Glauber dynamics of a soft Widom–Rowlinson mixture on the star lattice 3.12.12

Every site of the star lattice 3.12.12 (each site has 2 triangle bonds and 1 linking bond) has a particle A or B, or none (0). A configuration's weight has a factor 1/3 per triangle bond that joins A to B and 1/2 per linking bond that joins A to B. At rate 1 each site is redrawn given the rest. Bound the generator's least nonzero decay rate Δ, for all large periodic systems whose sides are multiples of 6 cells.

All bounds and ranges are rounded outwards (lower limits down, upper ones up). The percentage width comes from the printed bounds.

Dobrushin's bound. A one-site difference between two coupled copies heals at rate 1. It spreads to a neighbour no faster than its influence, the total variation by which it changes that neighbour's law. So Δ ≥ 1 − Σ influence. Throughout, outside neighbours are treated as independent, even if shared or adjacent, which only adds cases. A site's law, as one neighbour (the partner) changes, with one row for each value of its odds, up to symmetry:
other neighbours | odds A:0:B without the partner | odds if the partner is A, 0, B | influence
triangle bond:
triangle 0, linking 0 | 1:1:1 | 3:3:1, 1:1:1, 1:3:3 | 2/7
triangle 0, linking A | 2:2:1 | 6:6:1, 2:2:1, 2:6:3 | 40/143
triangle A, linking B | 3:6:2 | 9:18:2, 3:6:2, 1:6:2 | 52/261
triangle A, linking 0 | 3:3:1 | 9:9:1, 3:3:1, 1:3:1 | 26/95
triangle A, linking A | 6:6:1 | 18:18:1, 6:6:1, 2:6:1 | 88/333
linking bond:
triangle AB | 1:3:1 | 2:6:1, 1:3:1, 1:6:2 | 1/9
triangle 00 | 1:1:1 | 2:2:1, 1:1:1, 1:2:2 | 1/5
triangle A0 | 3:3:1 | 6:6:1, 3:3:1, 3:6:2 | 27/143
triangle AA | 9:9:1 | 18:18:1, 9:9:1, 9:18:2 | 189/1073
Here 1 − (2·2/7 + 1·1/5) gives Δ ≥ 8/35.

Pairs. Minus the generator is a sum H of projectors hₓ = 1 − (conditional average over site x), which commute unless adjacent, so H² ≥ H + Σ{h,h′} over bonds. Also {h,h′} ≥ −c(h + h′), with c the two sites' maximal correlation given the rest. The largest distinct values:
bond | their odds without each other | joint weights | c²
triangle | 1:1:1, 1:1:1 | [[3,3,1], [3,3,3], [1,3,3]] | 4/49
linking | 1:1:1, 1:1:1 | [[2,2,1], [2,2,2], [1,2,2]] | 1/25
So the largest c on each bond equals the largest influence, and this gains nothing on Dobrushin.

The coefficient of h may depend on the other sites, which h leaves alone. An exact check shows {h,h′} + ah + a′h′ ≥ 0 with these a, listed by the site's odds without its partner, for partner A, 0, B:
linking bond: 9:9:1 → 0.14, 0.11, 0.27; 3:3:1 → 0.11, 0.14, 0.26; 1:3:1 → 0.16, 0.1, 0.16; 1:3:3 → 0.26, 0.14, 0.11; 1:9:9 → 0.27, 0.11, 0.14; 1:1:1 → 0.22, 0.18, 0.22
triangle bond: 6:6:1 → 0.27, 0.22, 0.31; 3:3:1 → 0.29, 0.22, 0.29; 3:6:2 → 0.21, 0.18, 0.21; 2:2:1 → 0.35, 0.23, 0.25; 2:6:3 → 0.21, 0.18, 0.21; 1:1:1 → 0.33, 0.25, 0.33; 1:2:2 → 0.25, 0.23, 0.35; 1:3:3 → 0.29, 0.22, 0.29; 1:6:6 → 0.31, 0.22, 0.27
Over its bonds, a site's a add up, for example, to 0.14 + 0.22 + 0.33 = 0.69 amid triangle A0, linking 0; 0.26 + 0.18 + 0.25 = 0.69 amid triangle A0, linking B; 0.22 + 2·0.23 = 0.68 amid triangle 00, linking A; 0.18 + 2·0.25 = 0.68 amid triangle 00, linking 0; 0.22 + 2·0.23 = 0.68 amid triangle 00, linking B; 0.26 + 0.25 + 0.18 = 0.69 amid triangle 0B, linking A; 0.14 + 0.33 + 0.22 = 0.69 amid triangle 0B, linking 0. The largest possible sum is 0.69, so Δ ≥ 0.31.

Clusters. A semidefinite program shares the products in H² among the bonds and the connected sets of k sites, so that each set's Σb{h,h′} + Σah is ≥ 0 for every boundary. Then Δ ≥ 1 − Σa, summed over the sets that contain a site.
k | shapes | boundary cases | Δ ≥ (each a constant) | Δ ≥ (each a depends on the neighbours) | unknowns in the latter | seconds
2 | 2 | 66 | 0.228 | 0.332 | 45 | 0.1
3 | 2 | 238 | 0.335 | 0.391 | 139 | 7
Without the positive products of non-neighbours, k = 3 gives 0.387.

Upper bound. Δ ≤ ⟨H²⟩/⟨H⟩ for any test function. Take Σεₓuₓ, with u = 1, 0, −1 on A, 0, B and ε of one sign. With dₓ = hₓuₓ, the ratio is 1 + 2Σ_bonds Re(ε*ε′)⟨dd′⟩/Σ_sites |ε|²⟨d²⟩. Each average lies between its extremes over all boundary conditions of a surrounding patch:
patch | ⟨d²⟩ | ⟨dd′⟩ triangle | ⟨dd′⟩ linking | Δ ≤
6 sites (0.04 s) | 0.441 to 0.466 | −0.104 to −0.093 | −0.0687 to −0.0627 | 0.467
10 sites (0.1 s) | 0.449 to 0.453 | −0.0982 to −0.0963 | −0.0661 to −0.0646 | 0.433
12 sites (0.8 s) | 0.45 to 0.452 | −0.0977 to −0.0971 | −0.066 to −0.0648 | 0.427
Per cell, the last is 1 + (−12·0.0971 − 6·0.0648)/(6·0.452). So 0.391 ≤ Δ ≤ 0.427, a width of 8.4% of the upper bound.